Bottom of the lowest band, from local energies, in a rectangular lattice with plane group pg

A particle in the infinite continuum has H = −∇² + V, where

V = −2 C₁ − 2.5 C₂ − C₃
C₁ = cos x
C₂ = sin x sin y
C₃ = cos x sin 2y

The coordinates are the phases bᵢ·r of the cell's reciprocal basis, so ∇² = ∂x² + 0.75∂y², with energies in units of ħ²b₁²/2m. Reciprocal vectors G = (h, j) have integer entries, and |G|² = h² + 0.75j². Bound the least energy E₀, which is measured from V's mean.

Bounds are rounded outwards (lower ones down, upper ones up). Percentages come from the printed numbers.

Term by term V ≥ −(2×1 + 2.5×1 + 1×1) = −5.5, and subdividing the cell proves V ≥ v = −3.6. To improve on E₀ ≥ −3.6, write H = (∇ + ∇S)†·(∇ + ∇S) + ε, with S real and periodic. Here ε = V + ∇²S − |∇S|² is the local energy of exp(−S). The first term is nonnegative and annihilates exp(−S), so min ε ≤ E₀ ≤ max ε (Barta).

Build S from C₁, C₂ and C₃. Each symmetrized wave C below has −∇²C = tC, so its coefficient in ∇Cᵢ·∇Cⱼ is that in CᵢCⱼ times (tᵢ + tⱼ − t)/2.

wave | t | size at most
C₁ | 1 | 1
C₂ | 1.75 | 1
C₃ | 4 | 1
C₄ = cos 2y | 3 | 1
C₅ = sin 2y | 3 | 1
C₆ = cos 2x | 4 | 1
C₇ = sin 2x sin y | 4.75 | 1
C₈ = sin 2x cos y | 4.75 | 1
C₉ = cos 2x cos 2y | 7 | 1
C₁₀ = cos 2x sin 2y | 7 | 1
C₁₁ = sin 2x cos 3y | 10.75 | 1
C₁₂ = cos 4y | 12 | 1
C₁₃ = cos 2x cos 4y | 16 | 1

C₁² = 1/2 + (1/2) C₆, so |∇C₁|² = 1/2 − (1/2) C₆
C₁C₂ = (1/2) C₇, so ∇C₁·∇C₂ = −(1/2) C₇
C₁C₃ = (1/2) C₅ + (1/2) C₁₀, so ∇C₁·∇C₃ = (1/2) C₅ − (1/2) C₁₀
C₂² = 1/4 − (1/4) C₄ − (1/4) C₆ + (1/4) C₉, so |∇C₂|² = 7/16 − (1/16) C₄ + (1/16) C₆ − (7/16) C₉
C₂C₃ = (1/4) C₈ − (1/4) C₁₁, so ∇C₂·∇C₃ = (1/8) C₈ + (5/8) C₁₁
C₃² = 1/4 + (1/4) C₆ − (1/4) C₁₂ − (1/4) C₁₃, so |∇C₃|² = 1 + (1/2) C₆ + (1/2) C₁₂ + C₁₃

For S = s₁C₁ + s₂C₂ + s₃C₃, ε has mean −0.5 s₁² − 0.4375 s₂² − s₃², and its terms include C₁ times −2 − s₁, C₂ times −2.5 − 1.75 s₂ and C₃ times −1 − 4 s₃.

The coefficients −2, −10/7 and −0.25 would make ∇²S cancel V. Tuned for a term-by-term estimate, S = −0.69 C₂ − 0.25 C₃ gives
ε = −0.27079375 − 2 C₁ − 1.2925 C₂ + 0.02975625 C₄ − 0.06100625 C₆ − 0.043125 C₈ + 0.20829375 C₉ − 0.215625 C₁₁ − 0.03125 C₁₂ − 0.0625 C₁₃.
The waves add up to at most 3.945 in size, so E₀ ≥ −4.22, which is no better than v.

Tuned for the true minimum, S = −0.7 C₁ − 0.72 C₂ − 0.21 C₃ gives
ε = −0.5159 − 1.3 C₁ − 1.24 C₂ − 0.16 C₃ + 0.0324 C₄ − 0.147 C₅ + 0.19055 C₆ + 0.504 C₇ − 0.0378 C₈ + 0.2268 C₉ + 0.147 C₁₀ − 0.189 C₁₁ − 0.02205 C₁₂ − 0.0441 C₁₃.
At (0, π/2), ε ≈ −1.95, and subdivision proves −1.98 ≤ ε ≤ 1.9 everywhere.

Since min ε is concave in S, it can be maximized numerically, and then proved by subdivision. The listed waves join S in order of their terms' sizes in the last ε above. The shortfall is measured from the upper end of −1.5729 ≤ E₀ ≤ −1.5728, which Ritz's method and a Schur complement give in 428 fully symmetric functions (the ground state is positive, so it has that symmetry).

waves in S | rounded coefficients of C₁, C₂, C₃ | E₀ ≥ | relative shortfall | time
C₁, C₂ and C₃ | −0.70, −0.72, −0.20 | −1.98 | 26% | 51 ms
+ C₇, C₉ | −0.75, −0.86, −0.21 | −1.88 | 20% | 78 ms
+ C₅, C₆, C₁₁ | −1.0, −0.91, −0.19 | −1.75 | 11% | 90 ms
+ C₄, C₈, C₁₀, C₁₂, C₁₃ | −0.95, −0.91, −0.18 | −1.69 | 7.5% | 0.1 s
+ 13 more from the previous row's ε | −1.1, −0.99, −0.17 | −1.620 | 3.0% | 0.3 s

Second-order perturbation theory gives −2²×(1/2)/1 − 2.5²×(1/4)/1.75 − 1²×(1/4)/4 ≈ −2.955, which is provably too low, by about 88% of |E₀|.

Scale V by λ, and compare the first row's bound and relative shortfall with those of the Schur complement on the 9 functions of least t, which lowers λV among the rest to a floor proved afresh for each λ. Barta's bounds use the unrounded coefficients.

λ | E₀ at most | floor of λV | rounded coefficients in S | Barta | Schur
0.25 | −0.16631 | −0.899 | −0.32, −0.28, −0.062 | −0.276 (66%) | −0.16686 (0.33%)
1 | −1.5728 | −3.6 | −0.70, −0.72, −0.20 | −1.98 (26%) | −1.73 (10%)
4 | −9.70 | −14.4 | −1.4, −1.6, −0.52 | −10.65 (9.8%) | −13.72 (41%)
16 | −47.7 | −57.5 | −2.7, −3.2, −1.2 | −49.5 (3.8%) | −66.8 (40%)

Barta's bound is the higher only at λ = 4 and 16.